A ferromagnet with one antiferromagnetic bond on a graph of six sites and eight bonds

For spins ½, Dᵢⱼ = 1/4 − Sᵢ·Sⱼ projects a pair on its singlet. Up to which K is the polarized state, of energy 0, a ground state?
  (a) H = D₁₂ + 3D₁₃ + D₂₅ + 3D₃₅ + 2D₃₆ + 3D₄₆ + 3D₅₆ − K·D₂₄
  (b) H = D₁₃ + 2D₂₄ + 4D₂₅ + 4D₃₅ + 2D₃₆ + D₄₆ + 4D₅₆ − K·D₁₂
  (c) H = 2D₁₂ + 4D₁₃ + 2D₂₄ + D₂₅ + D₃₆ + 4D₄₆ + D₅₆ − K·D₃₅
  (d) H = D₁₂ + D₁₃ + D₂₄ + 3D₂₅ + D₃₅ + 3D₃₆ + D₄₆ − K·D₅₆

Bounds are rounded outwards (lower ones down, upper ones up).

(a) By the octopus inequality of Caputo, Liggett and Richthammer, a star of positive couplings obeys Σᵢ JᵢDₖᵢ ≥ Σ JᵢJⱼDᵢⱼ/ΣJ, summed over the pairs of its ends, just as a star of conductances equals a mesh. Remove sites 1, 3, 5 and 6 in turn:
  D₁₂ + 3D₁₃ ≥ (3/4)D₂₃
  (3/4)D₂₃ + 3D₃₅ + 2D₃₆ ≥ (9/23)D₂₅ + (6/23)D₂₆ + (24/23)D₅₆, making (32/23)D₂₅ and (93/23)D₅₆
  (32/23)D₂₅ + (93/23)D₅₆ ≥ (2976/2875)D₂₆, making (162/125)D₂₆
  (162/125)D₂₆ + 3D₄₆ ≥ (162/179)D₂₄
So H ≥ (162/179 − K)D₂₄, whatever the number of flipped spins.

One flipped spin with amplitudes cᵢ has 2⟨ψ|Dᵢⱼ|ψ⟩ = (cᵢ − cⱼ)². Take the network's voltages, in reverse order: c₂ = 179, c₄ = 0,
  c₆ = (125c₄ + 54c₂)/179 = 54
  c₅ = (32c₂ + 93c₆)/125 = 86
  c₃ = (12c₅ + 8c₆ + 3c₂)/23 = 87
  c₁ = (c₂ + 3c₃)/4 = 110
Then 2⟨ψ|H|ψ⟩ = 69² + 3·23² + 93² + 3·1² + 2·33² + 3·54² + 3·32² − 179²K = 28998 − 32041K. The threshold is exactly K = 162/179 ≈ 0.9050.

Subtracting the mean of c leaves this unchanged, and makes the squared norm 62022 − 516²/6 = 17646. At K = 1, then, the ground-state energy is at least 162/179 − 1 = −17/179 ≥ −0.0950 and at most (28998 − 32041)/(2·17646) = −179/2076 ≤ −0.0862. Numerically (uncertified) it is −0.0865.

(b) Remove sites 4, 3, 5 and 6 in turn:
  2D₂₄ + D₄₆ ≥ (2/3)D₂₆
  D₁₃ + 4D₃₅ + 2D₃₆ ≥ (4/7)D₁₅ + (2/7)D₁₆ + (8/7)D₅₆, making (36/7)D₅₆
  (4/7)D₁₅ + 4D₂₅ + (36/7)D₅₆ ≥ (4/17)D₁₂ + (36/119)D₁₆ + (36/17)D₂₆, making (10/17)D₁₆ and (142/51)D₂₆
  (10/17)D₁₆ + (142/51)D₂₆ ≥ (355/731)D₁₂, making (31/43)D₁₂
So H ≥ (31/43 − K)D₁₂.

The voltages are c₁ = 86, c₂ = 0,
  c₆ = (71c₂ + 15c₁)/86 = 15
  c₅ = (7c₂ + 9c₆ + c₁)/17 = 13
  c₃ = (c₁ + 4c₅ + 2c₆)/7 = 24
  c₄ = (2c₂ + c₆)/3 = 5
Then 2⟨ψ|H|ψ⟩ = 62² + 2·5² + 4·13² + 4·11² + 2·9² + 10² + 4·2² − 86²K = 5332 − 7396K. The threshold is exactly K = 31/43 ≈ 0.7209.

The squared norm becomes 8391 − 143²/6 = 29897/6. At K = 1, then, the ground-state energy is at least 31/43 − 1 = −12/43 ≥ −0.2791 and at most (5332 − 7396)/(2·(29897/6)) ≤ −0.2071. Numerically it is −0.211.

(c) Remove sites 1, 4, 2 and 6 in turn:
  2D₁₂ + 4D₁₃ ≥ (4/3)D₂₃
  2D₂₄ + 4D₄₆ ≥ (4/3)D₂₆
  (4/3)D₂₃ + D₂₅ + (4/3)D₂₆ ≥ (4/11)D₃₅ + (16/33)D₃₆ + (4/11)D₅₆, making (49/33)D₃₆ and (15/11)D₅₆
  (49/33)D₃₆ + (15/11)D₅₆ ≥ (735/1034)D₃₅, making (101/94)D₃₅
So H ≥ (101/94 − K)D₃₅.

The voltages are c₃ = 94, c₅ = 0,
  c₆ = (49c₃ + 45c₅)/94 = 49
  c₂ = (3c₅ + 4c₃ + 4c₆)/11 = 52
  c₄ = (c₂ + 2c₆)/3 = 50
  c₁ = (c₂ + 2c₃)/3 = 80
Then 2⟨ψ|H|ψ⟩ = 2·28² + 4·14² + 2·2² + 52² + 45² + 4·1² + 49² − 94²K = 9494 − 8836K. The threshold is exactly K = 101/94 ≈ 1.0745.

The squared norm becomes 22841 − 325²/6 = 31421/6. At K = 2, then, the ground-state energy is at least 101/94 − 2 = −87/94 ≥ −0.9256 and at most (9494 − 17672)/(2·(31421/6)) ≤ −0.7808. Numerically it is −0.806.

(d) Remove sites 1, 4, 2 and 3 in turn:
  D₁₂ + D₁₃ ≥ (1/2)D₂₃
  D₂₄ + D₄₆ ≥ (1/2)D₂₆
  (1/2)D₂₃ + 3D₂₅ + (1/2)D₂₆ ≥ (3/8)D₃₅ + (1/16)D₃₆ + (3/8)D₅₆, making (11/8)D₃₅ and (49/16)D₃₆
  (11/8)D₃₅ + (49/16)D₃₆ ≥ (539/568)D₅₆, making (94/71)D₅₆
So H ≥ (94/71 − K)D₅₆.

The voltages are c₅ = 71, c₆ = 0,
  c₃ = (22c₅ + 49c₆)/71 = 22
  c₂ = (6c₅ + c₃ + c₆)/8 = 56
  c₄ = (c₂ + c₆)/2 = 28
  c₁ = (c₂ + c₃)/2 = 39
Then 2⟨ψ|H|ψ⟩ = 17² + 17² + 28² + 3·15² + 49² + 3·22² + 28² − 71²K = 6674 − 5041K. The threshold is exactly K = 94/71 ≈ 1.3239.

The squared norm becomes 10966 − 216²/6 = 3190. At K = 2, then, the ground-state energy is at least 94/71 − 2 = −48/71 ≥ −0.6761 and at most (6674 − 10082)/(2·3190) = −852/1595 ≤ −0.5341. Numerically it is −0.556.